Densest packings on the honeycomb lattice that avoid given separations

The infinite honeycomb lattice consists of the integer points (x, y) with x − y not divisible by 3, with metric R² = x² + xy + y². Each site has an occupation n = 0 or 1. Pairs fall into symmetry classes, and no two particles may form a pair of an excluded class.

class | R² | example | pairs per site
1 | 1 | (1,0) to (0,1) | 3/2
3 | 4 | (−1,0) to (1,0) | 3/2
5 | 9 | (−2,0) to (1,0) | 3
7 | 13 | (4,0) to (0,1) | 3

Bound the greatest density θ of this hard-core gas, over all configurations, when the excluded classes are {1, 3}, {1, 3, 5} or {1, 3, 5, 7}.

An inequality that holds in every state of a small cluster can be averaged over all the cluster's symmetry images. That makes it a linear constraint on θ = ⟨n⟩ and on each class's P = ⟨nᵢnⱼ⟩ in any configuration, periodic or not. Below, a, b, c, … are the values on a cluster's sites, in order, and brackets give the classes of their pairs.

Excluding {1, 3}.
On the pair a (1,0), b (0,1) [excluded], ⟨(1−a)(1−b)⟩ = 1 − 2θ ≥ 0. Hence θ ≤ 1/2.
With particles only where x − y ≡ 1 mod 3 (2-site cell), θ = 1/2 is attained.

Excluding {1, 3, 5}.
On the straight row a (−1,0), b (1,0), c (2,0) [all pairs excluded], only one particle fits, so 1 − 3θ ≥ 0. Hence θ ≤ 1/3.
On the centred triangle a (−1,0), b (2,0), c (0,1), d (−1,3) [ab, ad, bd excluded; ac, bc, cd in a further class 2, with R² = 3], the integer N = a+b−c+d has ⟨N⟩ = 2θ and ⟨N²⟩ = 4θ − 6P₂, so N(N−1) ≥ 0 gives θ − 3P₂ ≥ 0. On the regular hexagon a (1,0), b (2,0), c (0,1), d (2,1), e (0,2), f (1,2) [ab, ac, af, bd, be, cd, ce, df, ef excluded; ad, ae, bc, bf, cf, de in 2], N = a+b+c+d+e+f has ⟨N⟩ = 6θ and ⟨N²⟩ = 6θ + 12P₂, so (N−1)(N−2) ≥ 0 gives 1 − 6θ + 6P₂ ≥ 0. Adding these two with weights 2 and 1 cancels P₂ and leaves 1 − 4θ ≥ 0. Hence θ ≤ 1/4.
With particles only where x − y ≡ 1, 8 mod 12 (8-site cell), θ = 1/4 is attained.

Excluding {1, 3, 5, 7}.
On a (2,−2), b (0,−1), c (1,−1), d (3,−1), e (−1,0), f (1,0), g (2,0), k (−1,1), l (0,1), m (2,1), o (−2,2), p (0,2), r (1,2), s (−1,3), add these lines, whose means follow the arrows:
  −(a + d + o + s) − 2(f + l) − 3(c + g + k + p) − 4(b + e + m + r) → −36θ
  2(af + df + lo + ls) + bf + el + fm + lr − 2(ab + ad + dm + eo + os + rs) → 0, in class 2
  2(cp + gk) − (al + dl + fo + fs) → 0, in a further class 4, with R² = 7
Over 126 allowed states the least sum is −8, so 2 − 9θ ≥ 0. Hence θ ≤ 2/9.
With particles only at (0,1), (5,1), (1,3), (0,5), with periods (3,3), (−3,6) (18-site 3×3 cell), θ = 2/9 is attained.

excluded classes | sites in the largest cluster that the bound uses | upper bound | packing's density | gap relative to that density
{1, 3} | 2 | 1/2 | 1/2 | 0
{1, 3, 5} | 6 | 1/4 | 1/4 | 0
{1, 3, 5, 7} | 14 | 2/9 | 2/9 | 0